Stability against breakup of t π⁺ p̄ K⁻

Four point charges move in continuous three-dimensional space, with H = Σ pᵢ²/2mᵢ + Σᵢ<ⱼ qᵢqⱼ/rᵢⱼ and ħ = 1. Particles 1 to 4 are t, p̄, K⁻, π⁺, with charges +1, −1, −1, +1 and masses 26.58, 8.88, 4.672, 1.321 in muon masses, so that energies are in muonic hartree. Only Coulomb forces act, and nothing decays. E is the bottom of the spectrum, at zero total momentum. Labels such as 12 name groups of particles. Is there a bound state, and by how much?

All bounds are rounded outwards (lower ones down, upper ones up). Percentages come from the printed numbers and, except the first trial function's, are rounded down.

By the HVZ theorem the continuum starts at the lowest breakup into two fragments. A trial energy proves binding only against lower bounds on those. A fragment with no attraction counts as 0, and a pair with attraction −g/r and ν = 1/mᵢ + 1/mⱼ has −g²/(2ν). Triples are bounded below by a verified local energy (Barta) or by their pairs. Upper bounds come from Gaussians or from their own breakups. Rounded outwards:
12 (t p̄): g = 1, ν = 1/26.58 + 1/8.88, energy [−3.328122, −3.328121]
13 (t K⁻): g = 1, ν = 1/26.58 + 1/4.672, energy [−1.986782, −1.986781]
24 (p̄ π⁺): g = 1, ν = 1/8.88 + 1/1.321, energy [−0.574968, −0.574967]
34 (K⁻ π⁺): g = 1, ν = 1/4.672 + 1/1.321, energy [−0.514911, −0.514910]
123 (t p̄ K⁻): [−3.333640, −3.328121], not shown to be below its pair 12
124 (t p̄ π⁺): [−3.334240, −3.328121], not shown to be below its pair 12
134 (t K⁻ π⁺): [−1.989780, −1.986781], not shown to be below its pair 13
234 (p̄ K⁻ π⁺): [−0.598445, −0.594056], at least 3.3% below its pair 24

The breakups are:
fragments | their charges | energy
12 + 34 | 0, 0 | [−3.843033, −3.843031]
124 + 3 | +1, −1 | [−3.334240, −3.328121]
123 + 4 | −1, +1 | [−3.333640, −3.328121]
13 + 24 | 0, 0 | [−2.561750, −2.561748]
134 + 2 | +1, −1 | [−1.989780, −1.986781]
234 + 1 | −1, +1 | [−0.598445, −0.594056]
14 + 23 | +2, −2 | 0
The lowest is 12 + 34.

A first trial function is exp(−Σ aᵢⱼrᵢⱼ²), with a₁₂ = 13, a₁₃ = 0.030, a₂₄ = 0.0040, a₃₄ = 0.30 and the rest zero. Its kinetic energy is (3/2)Σaν ≈ (3/2)(13 × 0.1502 + 0.030 × 0.2517 + 0.0040 × 0.8696 + 0.30 × 0.9710) ≈ 3.38. Each ⟨1/r⟩ is √(8/(πΩ)), where Ω is the pair's resistance in a network of conductances aᵢⱼ: Ω₁₂ = 0.07690, Ω₁₃ = 29.46, Ω₁₄ = 31.98, Ω₂₃ = 29.52, Ω₂₄ = 32.04, Ω₃₄ = 3.295. The potential energy is −5.754 − 0.2940 + 0.2822 + 0.2937 − 0.2819 − 0.8791 ≈ −6.63. The total, about −3.25, is 15% short of −3.843033.

Sums of such Gaussians, with every aᵢⱼ locally optimized as a random search adds terms, under a growing cap on their widths, give in ball arithmetic the upper bounds U. Margins are relative, and rounded down.
Gaussians | U | margin below −3.843033 | seconds
1 | −3.2581 | −15.3% | 0.2
3 | −3.7226 | −3.14% | 0.7
8 | −3.8324 | −0.277% | 1.9
20 | −3.842125 | −0.0237% | 3.9
60 | −3.842873 | −0.00417% | 7.6
200 | −3.842948 | −0.00222% | 23

The best U stays 8.3×10⁻⁵ above the fragments' upper bound, with ⟨r₂₄⟩ = 52 in the last trial state. So no binding is found, though these bounds don't exclude it. A separate splitting of H into triples gives E ≥ −3.970, so the binding energy is at most 0.127.